A band-filling lower bound for the Hubbard model on the hyperkagome lattice at n = 3/4

Spin-½ electrons move on an infinite three-dimensional lattice with sites A, B, C, D, E and F in each cell. Each cell's bonds, with the far end's cell offset in brackets, are A–B, A–C, A–D, B–C, B–E, C–F, D–B(1,0,0), D–E(1,0,0), E–C(0,1,0), E–F(0,1,0), F–A(0,0,1), F–D(0,0,1). Each site has four bonds.

  H = −Σ_bonds t T_ij + Σ_sites U d_i,

with T_ij = Σ_σ (c†_iσ c_jσ + h.c.), n_i = n_i↑ + n_i↓ and d_i = n_i↑ n_i↓. Here t = 1 and U = 8. There are n = 3/4 electrons per site, or 9/2 per cell, and e is the ground-state energy per site. How well does Pauli's principle for the Hubbard operators bound e?

Bounds are rounded outwards (lower ones down, upper ones up). Gaps and percentages come from the printed numbers.

All sites are equivalent, so a ground state averaged over lattice symmetries and spin rotations has ⟨n_iσ⟩ = 3/8. Split c_σ into ξ_σ = c_σ(1 − n_−σ) and η_σ = c_σ n_−σ. Their mean anticommutators are 5/8 and 3/8, with no cross term. On a site Σ_σ η†η = 2d and ξ†η = 0, so for any μ and λ, H − μN is a quadratic form in (ξ, η). Each level ε of the hopping matrix gives it the block [[ε − μ, ε − λ], [ε − λ, ε − μ + 4]]. Since 0 ≤ A†A ≤ {A, A†} for any sum A of these operators, the matching block of occupations lies between 0 and diag(5/8, 3/8). Its least energy f is the sum of the negative eigenvalues of that diagonal matrix times the form's block. They solve E² − τE + D = 0, with τ the product's trace and D its determinant. With both spins,
  e ≥ 0.75μ + 2 avg f(ε),
where avg is the mean over the levels.

At wave vector k the levels solve ε⁶ − 12ε⁴ + (8 + 2 cos k₁ + 2 cos k₂ + 2 cos k₃ + 2 cos(k₁ + k₂ + k₃))ε³ + (30 − 6 cos k₁ − 6 cos k₂ − 6 cos k₃ − 2 cos(k₁ + k₂) − 2 cos(k₁ + k₃) − 2 cos(k₂ + k₃) − 6 cos(k₁ + k₂ + k₃))ε² − (24 − 8 cos(k₁ + k₂) − 8 cos(k₁ + k₃) − 8 cos(k₂ + k₃))ε − 8 + 8 cos k₁ + 8 cos k₂ + 8 cos k₃ − 8 cos(k₁ + k₂) − 8 cos(k₁ + k₃) − 8 cos(k₂ + k₃) + 8 cos(k₁ + k₂ + k₃) = 0. Let w sum the products of t over the walks of j steps from A to each site. By j:
    1: 1 on F(0,0,−1), B, C, D. Σw² = 4.
    2: 4 on A; 1 on D(−1,0,0), E(0,−1,−1), E(0,−1,0), C(0,0,−1), F(0,0,−1), B, C, D, E, F, B(1,0,0), E(1,0,0). Σw² = 28.
    3: 7 on 4 sites; 4 on A; 2 on 8 sites; 1 on 16 sites. Σw² = 260.
    4: 28 on A; 15 on 4 sites; 11 on 8 sites; 3 on 16 sites; 1 on 32 sites. Σw² = 2828.
    5: 65 on 4 sites; 60 on A; 32 on 8 sites; 16 on 16 sites; 4 on 32 sites; 2 on 10 sites; 1 on 44 sites. Σw² = 33384.
    6: 260 on A; 189 on 4 sites; 129 on 8 sites; 56 on 16 sites; 24 on 4 sites; 23 on 12 sites; 22 on 16 sites; 11 on 8 sites; 10 on A(−1,0,−1), A(1,0,1); 6 on 24 sites; 5 on 20 sites; 2 on 6 sites; 1 on 64 sites. Σw² = 412804.
The moment M_j = avg ε^j is (−1)^j w at the start, and M_2j = Σw². These and longer walks give M_1 = 0, M_2 = 4, M_3 = −4, M_4 = 28, M_5 = −60, M_6 = 260, M_7 = −756 and M_8 = 2828.

A site's |t| add up to 4, so x = ε/4 lies in [−1, 1], and any polynomial p(x) ≤ f there gives a bound. It suffices that p ≤ 0, p ≤ τ and p² − τp + D ≥ 0, which exact root isolation confirms. The mean of x^j is M_j/4^j, shown rounded where it is long.
  μ = 0.2, λ = −1.1: τ = ε + 1.3, D = 0.328125ε − 591/1280, p = −1.665x² + 1.461x − 0.321, and 0.15 + 2(−0.321 − 1.665 × 0.25) gives e ≥ −1.3245.
  μ = 0.3, λ = −1: τ = ε + 1.2, D = 0.328125ε − 633/1280, p = 0.544x⁴ + 0.166x³ − 1.877x² + 1.505x − 0.339, and 0.225 + 2(−0.339 − 1.877 × 0.25 + 0.166 × (−0.0625) + 0.544 × 0.10938) gives e ≥ −1.2933.
  μ = 0.3, λ = −1: τ = ε + 1.2, D = 0.328125ε − 633/1280, p = −1.061x⁶ − 1.135x⁵ + 1.027x⁴ + 0.724x³ − 1.977x² + 1.435x − 0.327, and 0.225 + 2(−0.327 − 1.977 × 0.25 + 0.724 × (−0.0625) + 1.027 × 0.10938 − 1.135 × (−15/256) − 1.061 × 65/1024) gives e ≥ −1.2851.
For the last, with each entry rounded from its exact value:
ε | τ | D | roots | f | p
−4 | −2.800 | −1.807 | −3.341, 0.541 | −3.341 | −3.362
−3 | −1.800 | −1.479 | −2.413, 0.613 | −2.413 | −2.415
−2 | −0.800 | −1.151 | −1.545, 0.745 | −1.545 | −1.546
−1 | 0.200 | −0.823 | −0.813, 1.013 | −0.813 | −0.816
0 | 1.200 | −0.495 | −0.324, 1.524 | −0.324 | −0.327
1 | 2.200 | −0.166 | −0.073, 2.273 | −0.073 | −0.078
2 | 3.200 | 0.162 | 0.051, 3.149 | 0 | −0.001
3 | 4.200 | 0.490 | 0.120, 4.080 | 0 | −0.191
4 | 5.200 | 0.818 | 0.162, 5.038 | 0 | −1.314

Upper bounds come from trial states. Uncorrelated sites, filled at random so as to minimize just the on-site terms, have energy 0. A Hartree–Fock state in a doubled cell (local spins up to 0.38, a net spin of 0.04 per site, densities that differ by up to 0.21 on equivalent sites) gives e ≤ −0.8164. Separate rods holding 19/24 of the bonds, in matrix-product states of bond dimension 120, give e ≤ −0.9469. A gap is the distance from a lower bound to −0.9469, relative to the energy 0.9469 gained over the uncorrelated sites.

Higher degrees use longer walks:
highest degree allowed | μ | λ | lower bound | gap | seconds
2 | 0.2 | −1.1 | −1.3245 | 40% | 0.2
4 | 0.3 | −1 | −1.2933 | 37% | 0.1
6 | 0.3 | −1 | −1.2851 | 36% | 0.2
8 | 0.39 | −0.96 | −1.2807 | 35% | 0.2
12 | 0.35 | −0.96 | −1.2801 | 35% | 0.3
16 | 0.33 | −0.96 | −1.2796 | 35% | 0.4
24 | 0.33 | −0.96 | −1.2792 | 35% | 1

Bounding the two parts of H separately gives −1.7546 for the free band (at degree 24) and 0 for the on-site term, a gap of 85%. The table's last row closes 59% of that. With λ = μ, so that no multiple of ξ†η = 0 is added to H − μ Σ c†c, degree 24 gives −1.4975 in place of −1.2792.

Anderson's bound instead spreads one cell of H − μN over equivalent terms of an operator h on the sites A000 D000 B100 E100 C110 F110, numbered from 1, and takes its lowest level over all particle numbers. Sites are named by position, so B100 is site B of cell (1,0,0). The best weights, at μ = 1.14, round to
  h = −0.6 T_12 − 0.25 T_23 − 3.17 T_24 − 2.75 T_34 − 5.35(T_45 + T_46)/2 + 0.12 T_56 + 1.54 d_1 + 7.46 d_2 + 4.02 d_3 + 29.88 d_4 + 5.1(d_5 + d_6)/2 − 0.13 n_1 − 1.11 n_2 − 0.67 n_3 − 4.36 n_4 − 0.57(n_5 + n_6)/2.
With 0, 1, 2, … electrons the lowest levels are about 0.00, −8.49, −12.45, −13.01, −13.173, −13.174, −12.88, −11.21, −9.25, −6.57, −1.97, 7.41, 34.32. The proved minimum gives e ≥ [−13.1736 + 1.14 × 4.5]/6 = −1.3406.
Below, n varies, and new upper bounds are from mean-field states.
n | separate parts | degree 24 | cluster | upper bound
1/4 | −0.8502 | −0.8398 | −0.9423 | −0.7248
1/2 | −1.4421 | −1.3193 | −1.4104 | −0.9586
3/4 | −1.7546 | −1.2792 | −1.3406 | −0.9469
1 | −1.7575 | −0.7631 | −0.6676 | −0.3673
The cluster beats the degree-24 bound at n = 1.

Result: −1.2792 ≤ e ≤ −0.9469, a gap of 35%. The lower bound comes from band filling at degree 24, by a separate certificate that is not shown. The best mean-field energy found, −0.8164, is too high by 0.1305 to 0.4628.